Weighted Anderson clusters for a spin-1 Heisenberg strip with four sites, three triangles and one pendant spin per cell

Each cell n ∈ ℤ has spins aₙ, bₙ, cₙ and dₙ of length 1 (ħ = 1), and

H = Σₙ [aₙ·bₙ + aₙ·cₙ + dₙ·aₙ₊₁ + aₙ·dₙ + cₙ·aₙ₊₁ + cₙ·dₙ + dₙ·cₙ₊₁].

Bound the ground-state energy per cell, e, by sharing each coupling among its copies in a finite cluster, equally and then optimally.

Gaps come from the printed, rounded bounds.

If the translates of K add up to H, then e is at least K's lowest level. All bounds are verified and rounded outwards. On the consecutive sites d₁, a₂, b₂, c₂, d₂, a₃ (written d₁…a₃), equal shares give

K = a₂·b₂ + a₂·c₂ + (1/2) (d₁·a₂ + d₂·a₃) + a₂·d₂ + c₂·a₃ + c₂·d₂ + d₁·c₂.

The lowest sectors of K begin at −6.198 for total spin 0 (15 multiplets), −6.4001 for 1 (36), −6.300 for 2 (40) and −4.833 for 3 (29). So e ≥ −6.401.

The lowest multiplet has ⟨d₁·a₂⟩ = −0.18 and ⟨d₂·a₃⟩ = −0.86. To first order, moving part of a positive coupling to a copy with a higher mean raises the level. Optimizing and rounding gives

K = a₂·b₂ + a₂·c₂ + 0.56 d₁·a₂ + 0.44 d₂·a₃ + a₂·d₂ + c₂·a₃ + c₂·d₂ + d₁·c₂.

The lowest sectors of K begin at −6.080 for total spin 0, −6.366 for 1, −6.3693 for 2 and −4.877 for 3. So e ≥ −6.370.

Matrix-product states of bond dimension χ give e ≤ −4.831 (χ = 2), −5.206 (χ = 4), −5.363 (χ = 8), −5.521 (χ = 16), −5.656 (χ = 32) and −5.671 (χ = 48). For 7 of the 10 clusters tried, picked by their results, the table has the lower bound with equal shares, that level's total spin, and the bound with optimized shares. A gap is the distance to −5.671 as a fraction of |e| ≈ 5.671.

cluster | spins | states | equal shares | total spin | gap | optimized | gap | time
c₁…d₂ | 6 | 729 | −6.250 | 2 | 10% | −6.250 | 10% | 0.01 s
a₁…c₂ | 7 | 2187 | −6.394 | 1 | 13% | −6.327 | 12% | 0.06 s
b₁…d₂ | 7 | 2187 | −6.250 | degenerate | 10% | −6.250 | 10% | 0.02 s
c₁…a₃ | 7 | 2187 | −6.994 | 1 | 23% | −6.085 | 7.3% | 0.09 s
d₁…b₃ | 7 | 2187 | −6.394 | 1 | 13% | −6.327 | 12% | 0.06 s
a₁…d₂ | 8 | 6561 | −6.913 | 2 | 22% | −6.084 | 7.3% | 0.2 s
a₁…a₃ | 9 | 19683 | −6.493 | 1 | 14% | −5.98901 | 5.6% | 1 s

So −5.98901 ≤ e ≤ −5.671. The lower bound comes from the row a₁…a₃, by a separate certificate that is not printed. The cluster a₁…c₂, which cuts d₀·a₁, c₀·a₁, d₀·c₁ on the left and a₂·d₂, c₂·a₃, c₂·d₂ on the right, leaves an optimized gap of 0.656, which is 1.6 times the 0.414 of c₁…a₃, which cuts a₁·c₁, a₁·d₁, d₀·c₁ on the left and a₃·b₃, a₃·c₃, a₃·d₃, d₂·c₃ on the right. On c₁…a₃ optimizing gains 0.909. With the rest kept equal, reweighting dₙ·aₙ₊₁ alone recovers 78% of the unrounded gain; cₙ·aₙ₊₁ alone, 0.5%; cₙ·dₙ alone, 67% (separate gains need not add up).

On a₁…a₃, the rounded shares below, listed from left to right, prove e ≥ −5.991. This cluster's −5.98901 in the table above uses the shares before rounding. At the optimum, some state of the lowest level gives all copies of a term one mean. The means are uncertified.

term | copies' means at equal shares | new shares | common mean at the optimum | trial state
aₙ·bₙ | −1.73, −1.41 | 0.14, 0.86 | −1.451 | −1.481
aₙ·cₙ | −0.87, −0.33 | 0.16, 0.84 | −0.221 | −0.205
dₙ·aₙ₊₁ | 0.20, −1.54 | 0.88, 0.12 | −0.210 | −0.205
aₙ·dₙ | −0.27, −1.19 | 0.38, 0.62 | −1.054 | −0.972
cₙ·aₙ₊₁ | −1.15, −0.53 | 0.69, 0.31 | −1.115 | −0.973
cₙ·dₙ | −0.67, 0.07 | 0.53, 0.47 | −0.460 | −0.490
dₙ·cₙ₊₁ | −1.78 | 1 | −1.478 | −1.346

With coupling J on dₙ·cₙ₊₁, the cluster d₁…a₃ has these rounded best shares. The upper bounds use χ ≤ 16.

J | equal-share bound | shares of dₙ·aₙ₊₁ | e ≥ | e ≤
0.25 | −5.665 | 0.36, 0.64 | −5.593 | −4.906
0.5 | −5.776 | 0.492, 0.508 | −5.769 | −5.004
1.5 | −7.170 | 0.59, 0.41 | −7.109 | −6.321
2 | −8.041 | 0.62, 0.38 | −7.929 | −7.147